A ground-state bootstrap for a spin-½ chain of period two with XXZ, XYY, ZX and Z terms

Each cell n ∈ ℤ has two spins ½, with Pauli matrices (Xₙ, Yₙ, Zₙ) and (X′ₙ, Y′ₙ, Z′ₙ), and

H = Σₙ [−X′ₙXₙ₊₁Z′ₙ₊₁ + 1.5 XₙY′ₙYₙ₊₁ + 0.5 ZₙX′ₙ − 2 Zₙ].

Without a trial state, bound ⟨XₙY′ₙYₙ₊₁⟩ and the energy per cell, e, in every translation-invariant ground state.

Bounds are rounded outwards (lower ones down, upper ones up). Widths and percentages come from the printed bounds.

A ground state is stationary and no local operator A can lower its energy, so ⟨[H, A]⟩ = 0 and ⟨A†[H, A]⟩ ≥ 0. For example,

[H, Xₙ] = 2i(−2Yₙ + 0.5YₙX′ₙ − 1.5Xₙ₋₁Y′ₙ₋₁Zₙ),
[H, Zₙ] = 2i(1.5Xₙ₋₁Y′ₙ₋₁Xₙ + X′ₙ₋₁YₙZ′ₙ − 1.5YₙY′ₙYₙ₊₁),
[H, X′ₙ] = 2i(−X′ₙ₋₁XₙY′ₙ − 1.5XₙZ′ₙYₙ₊₁),
[H, Z′ₙ] = 2i(−0.5ZₙY′ₙ + 1.5XₙX′ₙYₙ₊₁ + Y′ₙXₙ₊₁Z′ₙ₊₁).

A semidefinite program over locally translation-invariant density matrices on four spins (ordered 1, 1′, 2, …) gives only ⟨XₙY′ₙYₙ₊₁⟩ ≤ 1. Each line adds one equation, or the real part of one inequality, rescaled and with its strings translated to the origin. It was picked for its gain and brevity, from up to 12 violated ones tried at that step. Its value at the previous optimum and the program's new bound follow. Any last steps that gained almost nothing are left out.
- A = X₁ + iY₁: ⟨4Z₁ + X′₁ − Z₁X′₁ − 3X₁Y′₁Y₂ + X′₁X₂Z′₂⟩ ≥ 4 (was −3.00), and now ⟨XₙY′ₙYₙ₊₁⟩ ≤ 0.054.
- A = Y₁Y′₁Y₂X′₂: ⟨3Z₁X′₂ − Y₁Y′₁X₂ + 4X₁Y′₁Y₂X′₂ + 4Y₁Y′₁X₂X′₂ + 2Y₁Z′₁Z₂Y′₂⟩ = 0 (was −2.59), and now ⟨XₙY′ₙYₙ₊₁⟩ ≤ 0.045.

Starting afresh from e ≤ 3.262:
- A = X₁ + iY₁: ⟨4Z₁ + X′₁ − Z₁X′₁ − 3X₁Y′₁Y₂ + X′₁X₂Z′₂⟩ ≥ 4 (was −6.19), and now e ≤ −1.378.
- A = Y′₁: ⟨Z₁X′₁ − 4X′₁X₂Z′₂⟩ ≤ 0 (was 2.55), and now e ≤ −1.614.
- A = X₁Y′₁: ⟨4Y₁Y′₁ − 2X′₁X′₂ + 3X₁Y′₁Z₂Y′₂ + 2X₁Z′₁X₂Z′₂⟩ = 0 (was −1.74), and now e ≤ −1.637.
The short conditions tried left ⟨XₙY′ₙYₙ₊₁⟩ ≥ −1 almost or wholly unchanged.

The state may be averaged over complex conjugation and over the Pauli strings that commute with H, which settles many equations. With the remaining ones that fit the window (for single strings A within it), and the inequalities of all A on k adjacent spins, the bounds are as follows. Widths are those of e, relative to the estimate |e| ≈ 2.96432 from the trial state below.

spins | k | equations | ⟨XₙY′ₙYₙ₊₁⟩ | e | width / |e| | time
4 | 1 | 10 | −1.000 to 0.038 | −3.227 to −1.653 | 53% | 0.1 s
5 | 2 | 32 | −0.480 to −0.114 | −2.9817 to −1.997 | 33% | 1 s

A matrix-product state of bond dimension 32 has ⟨XₙY′ₙYₙ₊₁⟩ = −0.3067 and proves e ≤ −2.96432. On five spins:

conditions | ⟨XₙY′ₙYₙ₊₁⟩
equations only | −0.707 to 0.707
equations, k = 1 | −0.570 to −0.088
equations, k = 2 | −0.480 to −0.114
e ≤ −2.96432 only | −0.441 to −0.230
equations, k = 2, e ≤ −2.96432 | −0.339 to −0.294

The interval from commutators, of width 0.366, is 1.7 times wider than the one from the trial energy, of width 0.211. On five spins positivity alone gives e ≥ −2.9982, and commutators raise that to −2.9817, closing about 49% of its gap to −2.96432. Without a trial state, the best bounds are −0.480 ≤ ⟨XₙY′ₙYₙ₊₁⟩ ≤ −0.114 and −2.9817 ≤ e ≤ −1.997. They come from the first table's row for five spins. The programs' certificates are not printed.